The hyperfine ground state of an organic triplet with 11 nuclei

A spin 1, S₁, has H = Σ A S₁·I (model values, MHz) with 2 × ¹³C (I = 1/2, A = 50), 1 × ¹³C (I = 1/2, A = 12), 4 × ¹⁴N (I = 1, A = 8) and 4 × ¹³C (I = 1/2, A = 4). Bound the lowest energy E₀.

Bounds are rounded outwards (lower ones down, upper ones up), term by term in the sums for δ. Errors come from the printed bounds.

E₀ is at least the sum of the minima of H's parts, and for spins a ≤ b a dot product lies between −a(b+1) and ab. Nucleus by nucleus, E₀ ≥ −2×50×(1/2)×(1 + 1) − 12×(1/2)×(1 + 1) − 4×8×1×(1 + 1) − 4×4×(1/2)×(1 + 1) = −192.

Call the groups' total spins S₂ to S₅. A star of bonds has no sign problem, so by Perron–Frobenius the ground state has each at its largest size, K = 2×1/2 = 1 for S₂, 1/2 for S₃, 4×1 = 4 for S₄ and 4×1/2 = 2 for S₅. Lieb–Mattis gives its total spin, S = |1 + 1/2 + 4 + 2 − 1| = 13/2. The collinear state gives E₀ ≤ −1×(50×1 + 12×1/2 + 8×4 + 4×2) = −96, and group by group E₀ ≥ −50×1×(1 + 1) − 12×(1/2)×(1 + 1) − 8×1×(4 + 1) − 4×1×(2 + 1) = −164.

Slice the couplings into nested layers, each with one coupling to a sum of spins S(…):
  38 S₁·S₂ ≥ −38×1×(1 + 1) = −76
  4 S₁·S(2,3) ≥ −4×1×(3/2 + 1) = −10
  4 S₁·S(2,3,4) ≥ −4×1×(11/2 + 1) = −26
  4 S₁·S(2,3,4,5) ≥ −4×1×(15/2 + 1) = −34
So E₀ ≥ −146.

Split S₁ into 2 spins 1/2, and minimize each alone. For spin 1/2 and A > 0 the ground state has every group up and the central spin down, mixed with single flip-flops. Its energy is −ΣAK/2 − δ, where the secular equation reads δ = Σ A²K/(2ΣAK + 2δ − A). Here 2ΣAK = 192 and A²K = 50²×1 = 2500, 12²×1/2 = 72, 8²×4 = 256, 4²×2 = 32. The right side falls with δ, so upper and lower bounds alternate, starting from half the largest A:
  δ ≤ 25 gives δ ≥ 2500/192 + 72/230 + 256/234 + 32/238 ≥ 13.02 + 0.31 + 1.09 + 0.13 = 14.55
  δ ≥ 14.55 gives δ ≤ 2500/171.1 + 72/209.1 + 256/213.1 + 32/217.1 ≤ 14.62 + 0.35 + 1.21 + 0.15 = 16.33
  δ ≤ 16.33 gives δ ≥ 2500/174.66 + 72/212.66 + 256/216.66 + 32/220.66 ≥ 14.313 + 0.338 + 1.181 + 0.145 = 15.977
  δ ≥ 15.977 gives δ ≤ 2500/173.954 + 72/211.954 + 256/215.954 + 32/219.954 ≤ 14.372 + 0.34 + 1.186 + 0.146 = 16.044
So E₀ ≥ −2×(192/4 + 16.044) = −128.088.

From above, couple spins of sizes a and b to c (a ⊗ b → c), step by step. In a coupled state Sᵢ acts as gᵢS(X) (projection theorem), with g = 1 at first. Joining X to Y adds the energy G times the product S(X)·S(Y), where G = Σ A gᵢgⱼ over the bonds between them:
  Align S(2,3,4) to 11/2: g = 1/11 for spin 1/2, 2/11 for spin 1 and 8/11 for spin 4.
  S₁ with S(2,3,4), 1 ⊗ 11/2 → 9/2: product (24.75 − 2 − 35.75)/2 = −6.5, G = 50×(2/11) + 12×(1/11) + 8×(8/11) = 16, energy −104; g scales by (2 − 6.5)/24.75 = −2/11 and 13/11.
  S(1,2,3,4) with S₅, 9/2 ⊗ 2 → 13/2: product (48.75 − 24.75 − 6)/2 = 9, G = 4×(−2/11) = −8/11, energy −72/11.
So E₀ ≤ −104 − 72/11 = −1216/11, with S = 13/2.

Diagonalizing 14 states certifies −124.98 ≤ E₀ ≤ −124.97 MHz. Measured from the upper end, and relative to the 28.97 that it gains below the collinear state, the errors are 231% for nuclei, 135% for groups, 73% for layers, 11% for δ and 50% for the coupled state. At total Sᶻ = 13/2, ⟨Sᶻ⟩ ≈ −0.696 for S₁, 0.740 for S₂, 0.491 for S₃, 3.969 for S₄ and 1.996 for S₅.